Electron capture from hydrogen (n = 4) into Li²⁺ (n = 10)

An electron in ℝ³ has H = −½Δ − 3/r_A − 1/r_B in atomic units, with A and B fixed R apart. In ξ = (r_A+r_B)/R and η = (r_B−r_A)/R, the level 11lσ of LiH³⁺ has axial angular momentum m = 0, 2 nodes in ξ and 8 nodes in η, and 12mσ has one more in η (the names are those of the united atom). How close do their energies E come for 90 ≤ R ≤ 150?

Bounds are rounded outwards (lower ones down, upper ones up). Percentages and the tables' bounds on the gap come from the printed numbers.

A's n = 10 parabolic state with n₁ = 2, n₂ = 7 has E ≈ −0.04500 − 1/R − 25/R² − 850/(3R³), and B's n = 4 state with n₂ = 1 has E ≈ −1/32 − 3/R + 18/R² + 216/R³. To order 1/R these uncertified curves meet at 2/(11/800) = 145, and with all their terms at 116. Their combinations have 7 + 1 = 8 or 9 nodes in η.

With E = −2p²/R², 2r_Ar_B(H−E) is the sum of X = −∂(ξ²−1)∂ + p²(ξ²−1) − 4Rξ on ξ > 1 and Y = −∂(1−η²)∂ + p²(1−η²) − 2Rη on |η| < 1. Both levels use X's third eigenvalue α, with Y's ninth or tenth β. Those never coincide, so 11lσ and 12mσ can't cross. As α + β grows with p and vanishes at a level, the level is above a trial energy exactly when α + β > 0 there. On Laguerre and Legendre series, X and Y are diagonal plus a sum of squares. Dropping the squares beyond a cut gives exact floors under α and β, and zeroing the coefficients beyond it gives ceilings.
At R = 117.431 and p = 19.5718, 11lσ has α ≤ −325.492 and β ≤ 325.490, so α + β ≤ −0.002, and 12mσ has α ≥ −325.493 and β ≥ 325.494, so α + β ≥ 0.001. In Y, 383.1(1−η²) − 234.9η crests at η = −0.31 with the value 419.1, 93.6 above 11lσ's β ≈ 325.5, so the electron has to tunnel from B to A.

At 117.431, cuts at N Laguerre and L Legendre terms give:
N | L | 11lσ | 12mσ | apart by at least | time
4 | 21 | [−0.0806, −0.0552] | [−0.0671, −0.0521] | overlap | 20 ms
5 | 24 | [−0.0572, −0.0555] | [−0.0557, −0.0548] | overlap | 20 ms
5 | 27 | [−0.05579, −0.05554] | [−0.05569, −0.05550] | overlap | 20 ms
6 | 30 | [−0.0555596, −0.0555555] | [−0.0555575, −0.0555544] | overlap | 30 ms
7 | 33 | [−0.055556003, −0.055555973] | [−0.055555082, −0.055555052] | 0.000000891 | 30 ms
8 | 36 | [−0.055555978, −0.055555977] | [−0.055555057, −0.055555056] | 0.00000092 | 30 ms

From 90 to 150 the two trade places. The last column has each one's probability (uncertified) of being on B's side of the crest in Y's potential.
R | 11lσ | 12mσ | gap ≤ | on B
90 | [−0.0627, −0.0626] | [−0.0599, −0.0598] | 0.0029 | >0.99, 0.01
117.41 | [−0.0555598, −0.0555597] | [−0.0555578, −0.0555577] | 2.1×10⁻⁶ | 0.95, 0.05
117.425 | [−0.0555570, −0.0555569] | [−0.0555560, −0.0555559] | 1.1×10⁻⁶ | 0.74, 0.26
117.431 | [−0.0555559776, −0.0555559775] | [−0.0555550567, −0.0555550566] | 9.21×10⁻⁷ | 0.49, 0.51
117.437 | [−0.0555552, −0.0555551] | [−0.0555541, −0.0555540] | 1.2×10⁻⁶ | 0.24, 0.76
117.45 | [−0.0555536, −0.0555535] | [−0.0555517, −0.0555516] | 2.0×10⁻⁶ | 0.06, 0.94
150 | [−0.0529, −0.0528] | [−0.0505, −0.0504] | 0.0025 | <0.01, >0.99

A table says nothing between its rows, but the product RE falls as R grows, by the virial theorem. So on a stretch [x, y] the gap is at least (y × 12mσ's floor at y − x × 11lσ's ceiling at x)/y. For instance,
on [143.4, 150], (143.4×0.0533 − 150×0.0505)/150 ≥ 0.000454;
on [138.2, 143.4], (138.2×0.0536 − 143.4×0.0514)/143.4 ≥ 0.000256;
on [134.1, 138.2], (134.1×0.0539 − 138.2×0.0521)/138.2 ≥ 0.000200;
on [117.4315, 117.4325], (117.4315×0.0555559 − 117.4325×0.05555482)/117.4325 ≥ 6.06×10⁻⁷;
on [117.4305, 117.4315], (117.4305×0.05555605 − 117.4315×0.05555498)/117.4315 ≥ 5.96×10⁻⁷;
on [117.4295, 117.4305], (117.4295×0.05555621 − 117.4305×0.05555514)/117.4305 ≥ 5.96×10⁻⁷;
on [91.2, 96.1], (91.2×0.0622 − 96.1×0.0587)/96.1 ≥ 0.000328;
on [90, 91.2], (90×0.0626 − 91.2×0.0597)/91.2 ≥ 0.00207.
94 stretches prove a gap of at least 5.00×10⁻⁷, 141 stretches (4.5 s) prove 8.50×10⁻⁷, and 226 stretches (6.8 s) prove 9.05×10⁻⁷. So the least gap is in [9.05×10⁻⁷, 9.21×10⁻⁷], which fixes it to 1.8%; its top end is 0.0029% of hydrogen's n = 4 binding energy.

The slopes of the two series differ by 2/R² − 86/R³ − 1498/R⁴ = 8.44×10⁻⁵ at R = 117. With that, Landau–Zener theory (no bound) gives even odds of capture in one passage at the radial speed π(9.21×10⁻⁷)²/(2 ln 2 × 8.44×10⁻⁵) = 2.3×10⁻⁸.